The saturation field of the spin-(3/2, ½, ½, ½) Heisenberg chain of linked tetrahedra

Each cell n ∈ ℤ has spins aₙ, bₙ, cₙ and dₙ of lengths 3/2, ½, ½ and ½ (ħ = 1), and

H = H₀ − h Sᶻ_total, with H₀ = Σₙ [−aₙ·bₙ − aₙ·cₙ − aₙ·dₙ − bₙ·cₙ − bₙ·dₙ − cₙ·dₙ + 2 dₙ·aₙ₊₁].

Bracket h_sat, the least h at which the polarized state is a ground state.

Upper bounds are rounded up.

The polarized state has ⟨H₀⟩ = −3 × 3/4 − 3 × 1/4 + 2 × 3/4 = −1.5 per cell. A magnon (one spin lowered by a step) of momentum k costs an eigenvalue of h + T, where the Hermitian matrix T has

T_aa = 0.5, T_bb = 2.5, T_cc = 2.5, T_dd = −0.5, T_ab = −0.5√3, T_ac = −0.5√3, T_ad = √3 (−0.5 + e^(−ik)), T_bc = −0.5, T_bd = −0.5, T_cd = −0.5.

With u = cos k, det(h + T) = (h + 3)²(h² − h + 3u − 3). This is h(h − 1)(h + 3)² at k = 0 and (h − 3)(h + 2)(h + 3)² at k = π. Over all k, the largest root in h occurs at k = π. Below it a magnon lowers the energy, so h_sat ≥ h₁ = 3, where det(h + T) = 108(u + 1).

For each spin let ν = s − Sᶻ and β = S⁺/√(2s). Then, summing the quadratic form over sites, H = const + β†(h + T)β + V, with

V = Σₙ [−ν(aₙ)ν(bₙ) − ν(aₙ)ν(cₙ) − ν(aₙ)ν(dₙ) − ν(bₙ)ν(cₙ) − ν(bₙ)ν(dₙ) − ν(cₙ)ν(dₙ) + 2 ν(dₙ)ν(aₙ₊₁) + (h + 0.5) ν(aₙ)(ν(aₙ) − 1)/3].

At h = 3, with |A|² = A†A, β†(h + T)β = Σₙ [(1/22) |a⁺ₙ − 11b⁺ₙ + c⁺ₙ + d⁺ₙ|² + (3/55) |a⁺ₙ − 10c⁺ₙ + d⁺ₙ|² + (1/10) |2a⁺ₙ − 3d⁺ₙ|² + (1/6) |3d⁺ₙ + 2a⁺ₙ₊₁|²]. Magnons attract through ν(aₙ)ν(bₙ), ν(aₙ)ν(cₙ), ν(aₙ)ν(dₙ), ν(bₙ)ν(cₙ), ν(bₙ)ν(dₙ) and ν(cₙ)ν(dₙ), so h₁ might not suffice.

From above, H is the sum of the translates of

K = −a₁·b₁ − a₁·c₁ − a₁·d₁ − b₁·c₁ − b₁·d₁ − c₁·d₁ + 2 d₁·a₂ − h[(1/2) (aᶻ₁ + aᶻ₂) + bᶻ₁ + cᶻ₁ + dᶻ₁],

whose polarized state lies below all its states with 1, 2, 3 and 4 magnons beyond h ≈ 3.961, 2.933, 2.368 and 1.591 respectively (no larger number needs more than the highest of these), so h_sat ≤ 3.961. Adding to K the best terms that cancel between translates gives 3.00001.

So 3 ≤ h_sat ≤ 3.00001, which is within 0.00001 of h₁. The upper bound comes from K with the best terms added, by a separate certificate that is not printed.

With coupling g on dₙ·aₙ₊₁, the cluster c₁…a₃ confirms each h₁ as h_sat to 0.00001:

g | h₁ | reached at
0.5 | (−2 + √10)/2 ≈ 0.5811 | k = π
1 | (−1 + √13)/2 ≈ 1.3028 | k = π
3 | (3 + 3√5)/2 ≈ 4.8541 | k = π
4 | (5 + √73)/2 ≈ 6.7720 | k = π
6 | (9 + 3√17)/2 ≈ 10.6847 | k = π